Bottom of the lowest band, from local energies, in an orthorhombic lattice with space group Pnma

A particle in the infinite continuum has H = −∇² + V, where

V = −2.5 C₁ + 4 C₂ − 4 C₃
C₁ = sin y sin z
C₂ = cos x cos z
C₃ = sin x sin y cos z

The coordinates are the phases bᵢ·r of the cell's reciprocal basis, so ∇² = ∂x² + 0.75∂y² + 1.25∂z², with energies in units of ħ²b₁²/2m. Reciprocal vectors G = (h, j, l) have integer entries, and |G|² = h² + 0.75j² + 1.25l². Bound the least energy E₀, which is measured from V's mean.

Bounds are rounded outwards (lower ones down, upper ones up). Percentages come from the printed numbers.

Term by term V ≥ −(2.5×1 + 4×1 + 4×1) = −10.5, and subdividing the cell proves V ≥ v = −6.19. To improve on E₀ ≥ −6.19, write H = (∇ + ∇S)†·(∇ + ∇S) + ε, with S real and periodic. Here ε = V + ∇²S − |∇S|² is the local energy of exp(−S). The first term is nonnegative and annihilates exp(−S), so min ε ≤ E₀ ≤ max ε (Barta).

Build S from C₁, C₂ and C₃. Each symmetrized wave C below has −∇²C = tC, so its coefficient in ∇Cᵢ·∇Cⱼ is that in CᵢCⱼ times (tᵢ + tⱼ − t)/2.

wave | t | size at most
C₁ | 2 | 1
C₂ | 2.25 | 1
C₃ | 3 | 1
C₄ = cos 2y | 3 | 1
C₅ = cos 2x | 4 | 1
C₆ = sin 2x sin y | 4.75 | 1
C₇ = cos 2z | 5 | 1
C₈ = sin x sin 2z | 6 | 1
C₉ = cos x sin y sin 2z | 6.75 | 1
C₁₀ = cos 2x cos 2y | 7 | 1
C₁₁ = cos 2y cos 2z | 8 | 1
C₁₂ = cos 2x cos 2z | 9 | 1
C₁₃ = sin x cos 2y sin 2z | 9 | 1
C₁₄ = sin 2x sin y cos 2z | 9.75 | 1
C₁₅ = cos 2x cos 2y cos 2z | 12 | 1

C₁² = 1/4 − (1/4) C₄ − (1/4) C₇ + (1/4) C₁₁, so |∇C₁|² = 1/2 − (1/8) C₄ + (1/8) C₇ − (1/2) C₁₁
C₁C₂ = (1/2) C₉, so ∇C₁·∇C₂ = −(5/8) C₉
C₁C₃ = (1/4) C₈ − (1/4) C₁₃, so ∇C₁·∇C₃ = −(1/8) C₈ + (1/2) C₁₃
C₂² = 1/4 + (1/4) C₅ + (1/4) C₇ + (1/4) C₁₂, so |∇C₂|² = 9/16 + (1/16) C₅ − (1/16) C₇ − (9/16) C₁₂
C₂C₃ = (1/4) C₆ + (1/4) C₁₄, so ∇C₂·∇C₃ = (1/16) C₆ − (9/16) C₁₄
C₃² = 1/8 − (1/8) C₄ − (1/8) C₅ + (1/8) C₇ + (1/8) C₁₀ − (1/8) C₁₁ − (1/8) C₁₂ + (1/8) C₁₅, so |∇C₃|² = 3/8 − (3/16) C₄ − (1/8) C₅ + (1/16) C₇ − (1/16) C₁₀ + (1/8) C₁₁ + (3/16) C₁₂ − (3/8) C₁₅

For S = s₁C₁ + s₂C₂ + s₃C₃, ε has mean −0.5 s₁² − 0.5625 s₂² − 0.375 s₃², and its terms include C₁ times −2.5 − 2 s₁, C₂ times 4 − 2.25 s₂ and C₃ times −4 − 3 s₃.

The coefficients −1.25, 16/9 and −4/3 would make ∇²S cancel V. Tuned for a term-by-term estimate, S = −0.41 C₁ + 0.48 C₂ − 0.83 C₃ gives
ε = −0.4719875 − 1.68 C₁ + 2.92 C₂ − 1.51 C₃ + 0.15018125 C₄ + 0.0717125 C₅ + 0.0498 C₆ − 0.04966875 C₇ + 0.085075 C₈ − 0.246 C₉ + 0.04305625 C₁₀ − 0.0020625 C₁₁ + 0.00043125 C₁₂ − 0.3403 C₁₃ − 0.4482 C₁₄ + 0.2583375 C₁₅.
The waves add up to at most 7.855 in size, so E₀ ≥ −8.33, which is no better than v.

Tuned for the true minimum, S = −0.58 C₁ + 0.86 C₂ − 0.77 C₃ gives
ε = −0.8065625 − 1.34 C₁ + 2.065 C₂ − 1.69 C₃ + 0.15321875 C₄ + 0.0278875 C₅ + 0.082775 C₆ − 0.03288125 C₇ + 0.11165 C₈ − 0.6235 C₉ + 0.03705625 C₁₀ + 0.0940875 C₁₁ + 0.30485625 C₁₂ − 0.4466 C₁₃ − 0.744975 C₁₄ + 0.2223375 C₁₅.
At (0, π/2, π), ε ≈ −3.08, and subdivision proves −3.16 ≤ ε ≤ 3.0 everywhere.

Since min ε is concave in S, it can be maximized numerically, and then proved by subdivision. The listed waves join S in order of their terms' sizes in the last ε above. The shortfall is measured from the upper end of −2.251 ≤ E₀ ≤ −2.250, which Ritz's method and a Schur complement give in 602 fully symmetric functions (the ground state is positive, so it has that symmetry).

waves in S | rounded coefficients of C₁, C₂, C₃ | E₀ ≥ | relative shortfall | time
C₁, C₂ and C₃ | −0.59, 0.87, −0.78 | −3.159 | 40% | 0.1 s
+ C₉, C₁₄ | −0.67, 1.1, −0.93 | −2.928 | 30% | 0.6 s
+ C₁₂, C₁₃, C₁₅ | −0.75, 1.1, −0.98 | −2.801 | 24% | 2.6 s
+ C₄, C₅, C₆, C₇, C₈, C₁₀, C₁₁ | −0.72, 1.1, −0.98 | −2.515 | 12% | 0.6 s
+ 15 more from the previous row's ε | −0.82, 1.3, −1.1 | −2.363 | 5.0% | 1.3 s

Add one wave to C₁, C₂ and C₃ and optimize again, for six of the twelve others. C₄ with a rounded coefficient of 0.088 gives E₀ ≥ −2.924 (removing 26% of the shortfall), C₉ with −0.053 gives −3.064 (10%), C₁₃ with −0.038 gives −3.110 (5.4%) and C₁₄ with −0.035 gives −3.094 (7.2%). C₁₂ and C₁₅ each remove little or nothing.

Second-order perturbation theory gives −2.5²×(1/4)/2 − 4²×(1/4)/2.25 − 4²×(1/8)/3 ≈ −3.226, which is provably too low, by about 43% of |E₀|.